Two-sided bounds on the ionization energies of HSCu

HSCu lies in the yz plane, with z pointing from S to Cu and H on the +y side. It has S–H = 1.36 Å, S–Cu = 2.14 Å and ∠HSCu = 93°. Ĥ is the Coulomb Hamiltonian of 6 electrons (40 more are frozen) in 8 orbitals: 16a′² 17a′² 6a″² of Hartree–Fock (RHF) in def2-TZVP, and the span of their 5 most occupied MP2 natural virtuals. Its rounded integrals define a finite-basis problem, not the continuum one. Energies are in eV, with totals counted from E(RHF) = −2037.078 Eh. The Fock levels are 16a′ −12.56 (57% on S), 17a′ −9.43 (80% on S), 6a″ −8.64 (98% on S), 18a′ 9.65, 19a′ 13.06, 7a″ 13.96, 20a′ 14.68 and 8a″ 16.11. Percentages are uncertified weights of orbitals on atoms and, below, of vectors in excitations i → a of the RHF determinant (only the largest are listed).

ψ is the lowest of 606 ¹A′ states (in Cs). Bound the vertical ionization energies I₁ ≤ I₂ ≤ …, counted within each symmetry, to ²A″ and ²A′ states of HSCu⁺ in the same orbitals, with trial spaces of up to n + 1 holes and n particles (1h, 2h1p, …) and sharp floors under higher levels. Bounds are rounded outwards. Widths are taken from the printed bounds; other table entries, intermediate steps and diagnostics use unrounded values.

As exceptions, the intervals for I + ε and comparisons between bounds come from the printed numbers. In the tables, the Ritz value θ₁ is an upper bound, and so is rounded up.

A converged Temple bound fixes ψ's energy at −2.0716. Counted from there, Ritz values θ_j are upper bounds on I_j. Let W be the Gram matrix of their residuals, with W₁₁ = σ₁². Let β_m be level m + 1, rounded down after an untimed diagonalization and proved by a Cholesky factorization, so that I_(m+1) ≥ β_m. If θ_m < β_m, the eigenvalues of the m×m matrix θ_j δ_jk − W_jk/√((β_m − θ_j)(β_m − θ_k)) are lower bounds on I₁ to I_m (Lehmann; Temple for m = 1).

²A″ has 498 states, beginning with 95% 6a″ hole, 93% 17a′ 6a″ → 18a′, 80% 17a′ 6a″ → 18a′ and 82% 16a′ 6a″ → 18a′, and β₁ = 19.38, β₂ = 20.01 and β₃ = 21.71. The bare 6a″ hole has θ = 8.641 + 2.072, and 13% of its variance is from 2h1p terms; its largest part is 10% 16a′ 17a′ 6a″ → 18a′ 19a′. At 4h3p, θ₁ = 9.030, θ₂ = 19.393, W₁₁ = 1.527, W₂₂ = 0.2592 and |W₁₂| = 0.02798. Temple gives I₁ ≥ 9.030 − 1.527/(19.38 − 9.030) ≈ 8.88. For m = 2 the diagonal is 9.030 − 1.527/10.980 = 8.89 and 19.393 − 0.2592/0.617 = 18.97, and the coupling 0.02798/√(10.980×0.617) = 0.0107, so I₁ ≥ 8.89 and I₂ ≥ 18.97.
space | size | ms | θ₁ | σ₁ | I₁ ≥ (m = 1) | I₁ ≥ (m = 2) | I₁ ≥ (m = 3) | I₂ without β₁
1h | 1 | 0.6 | 10.72 | 7.66 | 3.93 | – | – | –
2h1p | 23 | 1 | 10.33 | 7.01 | 4.89 | – | −6.58 | [4.62, 20.18]
3h2p | 127 | 2 | 9.06 | 1.62 | 8.79 | −82.30 | 6.73 | [8.86, 19.85]
4h3p | 321 | 6 | 9.04 | 1.24 | 8.88 | 8.89 | 8.90 | [19.28, 19.40]
5h4p | 462 | 11 | 9.0080 | 0.0862 | 9.0072 | 9.0072 | 9.0073 | [19.365, 19.390]
At 3h2p, m = 2 is 340 times looser than Temple.

²A′ has 510 states, beginning with 95% 17a′ hole, 94% 16a′ hole, 78% 6a″² → 18a′ and 77% 17a′² → 18a′, and β₁ = 12.85, β₂ = 19.39 and β₃ = 20.98. The bare 17a′ hole has θ = 9.428 + 2.072, and 10% of its variance is from 2h1p terms; its largest part is 11% 16a′ 17a′ 6a″ → 18a′ 8a″. At 3h2p, Temple gives I₁ ≥ 9.822 − 1.641²/(12.85 − 9.822) ≈ 8.93.
space | size | ms | θ₁ | σ₁ | I₁ ≥ (m = 1) | I₁ ≥ (m = 2) | I₁ ≥ (m = 3) | I₂ without β₁
1h | 2 | 0.9 | 11.50 | 7.81 | −33.64 | 1.63 | – | [3.77, 14.64]
2h1p | 25 | 1 | 11.18 | 7.28 | −20.53 | 3.02 | −12.66 | [5.33, 14.37]
3h2p | 131 | 2 | 9.83 | 1.64 | 8.93 | 9.54 | 4.19 | [12.48, 12.91]
4h3p | 327 | 7 | 9.81 | 1.30 | 9.24 | 9.62 | 9.65 | [12.65, 12.89]
5h4p | 471 | 15 | 9.7780 | 0.0936 | 9.7750 | 9.7770 | 9.7771 | [12.8579, 12.8586]
At 1h, m = 2 is 4.6 times as tight as Temple. At 3h2p, m = 3 is 6.3 times looser than Temple.

The best bounds, including those from β, compare with Koopmans' theorem (ε is the Fock level, as rounded) as follows, for the distinct tabulated levels enclosed to within 2 eV:
state | largest part | I | width/I | Koopmans' −ε | I + ε
1 ²A″ | 95% 6a″ hole | [9.0073, 9.0080] | 0.0078% | 8.64 | [0.3673, 0.3680]
1 ²A′ | 95% 17a′ hole | [9.7771, 9.7780] | 0.0092% | 9.43 | [0.3471, 0.3480]
2 ²A′ | 94% 16a′ hole | [12.8579, 12.8586] | 0.0054% | 12.56 | [0.2979, 0.2986]
2 ²A″ | 93% 17a′ 6a″ → 18a′ | [19.38, 19.390] | 0.052% | – | –